BH⁵⁺ at a bond length of 0.8, lowest π state: a two-sided bound from Temple's inequality, and the terms that raise the lower bound

An electron moves around two fixed nuclei on the z axis: A, of charge 5, at z = −0.4, and B, of charge 1, at z = 0.4. The boron nucleus is A, not B. The electron's distances are a from A and b from B. E is the lowest level with angular momentum 1 about the z axis. In atomic units, without the constant Coulomb energy between A and B,
  H = −∇²/2 + V, with V = −5/a − 1/b.
The task is to bound E from both sides, without a basis set. Proved bounds are rounded outwards at each step, starting from unrounded values. The window and the final percentages come from the printed energies, and a number after “at most” is rounded up.

The configurations are |a − b| ≤ 0.8 ≤ a + b. Let c = (a² + b² − 0.64)/(2ab), the cosine of the angle between the directions to A and B. The lowest state is unique and has no nodes beyond those that its symmetry forces, so it is χ times a function of a and b, where χ = x + iy. As ∇²χ = 0, ∇²(χf) = χΔf, where Δf = ∇²f + 2∇χ·∇f/χ. Then
  |∇a|² = 1, |∇b|² = 1, ∇a·∇b = c, Δa = 4/a, Δb = 4/b.

Let E₁ be the next level among states of this form, or the start of their continuum if there is none. On these states (H − E)(H − E₁) ≥ 0, as no level lies between. For a trial state with mean ⟨H⟩ < E₁ and variance σ² = ⟨H²⟩ − ⟨H⟩², that gives
  ⟨H⟩ − σ²/(E₁ − ⟨H⟩) ≤ E ≤ ⟨H⟩ (Temple's inequality).
E₁ may be replaced by a proved lower bound that is still above ⟨H⟩, but not by a variational estimate, which is too high. So first bound E₁ from below.

Give the nuclei shares κ₁ and κ₂ of the kinetic energy, with κ₁ + κ₂ = 1. The two parts are hydrogen-like, with levels −25/(2κ₁n²) and −1/(2κ₂n²) for n ≥ 2. At the best split, these add up to −(5/n₁ + 1/n₂)²/2. By Weyl's inequality, n₁ = n₂ = 2 bounds the lowest level, and n₁ = 3, n₂ = 2 the second. This proves E₁ ≥ −169/72 ≥ −2.35.

That argument ignores how much the two nuclei's lowest orbitals overlap. The Birman–Schwinger principle uses it. Let T = (k² − ∇²)/2. The eigenvalues of T⁻¹(1/a) are 1/(kn) for n ≥ 2, and the largest belongs to the Sturmian χ exp(−ka). So in the inner product ⟨f|T|g⟩,
  kT⁻¹(5/a + 1/b) ≤ 2 + (5Π₁ + Π₂)/6,
where Π₁ and Π₂ project on the two nuclei's Sturmians. Their overlap is O = (1 + w + w²/3) exp(−w), with w = 0.8k, so the second largest eigenvalue of 5Π₁ + Π₂ is Λ = 3 − √(4 + 5O²). At most one level lies below −k²/2 if 2 + Λ/6 ≤ k. Iterate, working from unrounded values and rounding k up:
  k | O | Λ | 2 + Λ/6
  2.17 | 0.6592 | 0.5155 | 2.0859
  2.09 | 0.6771 | 0.4916 | 2.0819
The condition holds at k = 2.09, which proves E₁ ≥ −2.19.

The better of these is E₁ ≥ −2.19. Now take ψ = χP exp(−S). For any function g,
  H(χg exp(−S)) = χ(Wg + ∇S·∇g − Δg/2) exp(−S), with W = V + ΔS/2 − |∇S|²/2.
The variance is the mean square of Hψ/ψ − ⟨H⟩, the deviation of the local energy. Each round shows how much of it lies in a few regions, but chooses its term by scanning a fixed list of 12 terms for P and 3 for S, with S limited to three terms in all. A constant in a denominator is tried at two values, and the better is used. Terms are ranked by the lower bound that they give. The best term, one of the next four, the one with the lowest ⟨H⟩ and a few drawn at random are shortlisted and optimized more thoroughly, and the best of them is kept. A large variational calculation, which is no part of the proof, is done first to set the regions and the constants, to measure gains and to judge when to stop.
The tables below are only computed. Those of the shortlists use unrounded values, and leave out near-ties with the best. For each state that is kept, P is optimized again after S is rounded, and ⟨H⟩ and σ² are enclosed by quadrature with rigorous error bounds.

Start with S = 2.46a + 0.28b and P = 1. The local energy is
  W = −0.08/a − 0.44/b − 3.065 − 0.6888c,
so its mean and variance follow from those of its terms, which are shown rounded:
  term | mean | covariances with the terms so far
  1/a | 1.3239279 | 0.5611
  1/b | 0.9652234 | 0.1143, 0.1632
  c | 0.6709134 | −0.1242, −0.0898, 0.07686
Then ⟨H⟩ ≈ −4.057738 and σ² ≤ 0.0116. Temple's correction is at most 0.0116/1.86 ≤ 0.00624, which proves −4.06398 ≤ E ≤ −4.05773.

Round 1. Of four regions, which may overlap, those with the most variance are:
  region | probability | share of σ² | mean deviation there
  a < 0.4 | 6% | 20% | −0.01
  b < 0.5 | 2% | 43% | −0.28
  c < 0.2 | 7% | 28% | 0.08
With S = αa + βb, some shortlisted terms for P have these values of ∇S·∇g − Δg/2:
  g = b²: −5 + 2βb + 2αbc
  g = 1/(5 + a + b): 2/(a(5 + a + b)²) + 2/(b(5 + a + b)²) − α(1 + c)/(5 + a + b)² − β(1 + c)/(5 + a + b)² − 2(1 + c)/(5 + a + b)³
With all the parameters optimized again for each shortlisted term:
  term | its coefficient | ⟨H⟩ | σ² | lower bound
  b² in P | 0.037 | −4.055508 | 0.0150 | −4.06356
  1/(5 + a + b) in P | −1.8 | −4.058145 | 0.0101 | −4.06357
  (a − b)² in S | −0.082 | −4.058458 | 0.00243 | −4.05976
  (a − b)⁴ in S | −0.065 | −4.058151 | 0.00724 | −4.06203
  (a − b)²/(a + b) in P | 0.067 | −4.057788 | 0.00603 | −4.06102
Keep (a − b)² in S. Rounded, S = 2.4a + 0.33b − 0.082(a − b)² and P = 1.
Then ⟨H⟩ ≈ −4.058362 and σ² ≤ 0.00263. Temple's correction is at most 0.00263/1.86 ≤ 0.00142, which proves −4.05979 ≤ E ≤ −4.05836.

Round 2. Of four regions, which may overlap, those with the most variance are:
  region | probability | share of σ² | mean deviation there
  a < 0.4 | 6% | 10% | −0.025
  b < 0.5 | 2% | 9% | −0.007
  a > 1.5 | 10% | 35% | 0.091
With S = αa + βb + γ(a − b)², some shortlisted terms for P have these values of ∇S·∇g − Δg/2:
  g = a: −2/a + α + 2γ(1 − c)(a − b) + βc
  g = (a − b)⁴: −8(a − b)³/a + 8(a − b)³/b + 12(a − b)²(c − 1) + 4α(1 − c)(a − b)³ + 4β(a − b)³(c − 1) + 16γ(1 − c)(a − b)⁴
  g = 1/(1 + a + b): 2/(a(1 + a + b)²) + 2/(b(1 + a + b)²) − α(1 + c)/(1 + a + b)² − β(1 + c)/(1 + a + b)² − 2(1 + c)/(1 + a + b)³
With all the parameters optimized again for each shortlisted term:
  term | its coefficient | ⟨H⟩ | σ² | lower bound
  a in P | 0.32 | −4.0589652 | 8.18×10⁻⁴ | −4.059403
  (a − b)⁴ in P | −0.014 | −4.0584650 | 0.00235 | −4.059721
  1/(1 + a + b) in P | −0.17 | −4.0591240 | 3.01×10⁻⁴ | −4.059285
Keep 1/(1 + a + b) in P. Rounded, S = 2.437a + 0.367b − 0.083(a − b)² and P = 1 − 0.17/(1 + a + b).
Then ⟨H⟩ ≈ −4.0591219 and σ² ≤ 3.06×10⁻⁴. Temple's correction is at most 3.06×10⁻⁴/1.86 ≤ 1.65×10⁻⁴, which proves −4.059287 ≤ E ≤ −4.059121.

Round 3. Of four regions, which may overlap, those with the most variance are:
  region | probability | share of σ² | mean deviation there
  a < 0.4 | 6% | 22% | −0.010
  b < 0.5 | 2% | 38% | −0.001
  c < 0.2 | 7% | 29% | within ±0.0005
With S = αa + βb + γ(a − b)², some shortlisted terms for P have these values of ∇S·∇g − Δg/2:
  g = (a − b)³: −6(a − b)²/a + 6(a − b)²/b + 6(a − b)(c − 1) + 3α(1 − c)(a − b)² + 3β(a − b)²(c − 1) + 12γ(1 − c)(a − b)³
  g = ab: −2a/b − 2b/a − c + αb + βa + 2γa(a − b)(c − 1) + 2γb(1 − c)(a − b) + αac + βbc
  g = 1/(0.5 + b): 2/(b(0.5 + b)²) − β/(0.5 + b)² + 2γ(1 − c)(a − b)/(0.5 + b)² − αc/(0.5 + b)² − 1/(0.5 + b)³
  g = b²: −5 + 2βb + 4γb(a − b)(c − 1) + 2αbc
With all the parameters optimized again for each shortlisted term:
  term | its coefficient | ⟨H⟩ | σ² | lower bound
  (a − b)³ in P | 0.018 | −4.05913566 | 3.29×10⁻⁵ | −4.0591533
  ab in P | −0.0083 | −4.05913196 | 2.78×10⁻⁴ | −4.059281
  a(a − b)² in P | 0.021 | −4.05911762 | 1.75×10⁻⁴ | −4.0592115
  (a − b)²/(a + b) in P | no gain (meaning under about 1% of what is left to gain)
  1/(0.5 + b) in P | 0.015 | −4.05911838 | 2.83×10⁻⁴ | −4.059270
  b² in P | no gain
Keep (a − b)³ in P. Rounded, S = 2.442a + 0.362b − 0.093(a − b)² and P = 1 − 0.168/(1 + a + b) + 0.018(a − b)³.
Then ⟨H⟩ ≈ −4.05913569 and σ² ≤ 3.30×10⁻⁵. Temple's correction is at most 3.30×10⁻⁵/1.86 ≤ 1.78×10⁻⁵, which proves −4.0591535 ≤ E ≤ −4.0591356.
The last table's best bound is within the search's tolerance of the large calculation's E, so stop here.

The window is 1.8×10⁻⁵ wide, at most 4.5×10⁻⁶ of the binding energy below the continuum for this symmetry at 0. The large variational calculation gives E ≈ −4.0591462 and E₁ ≤ −1.99 (computed). So 41% of the window lies below E, and a better bound on E₁ could cut Temple's correction by at most 10%.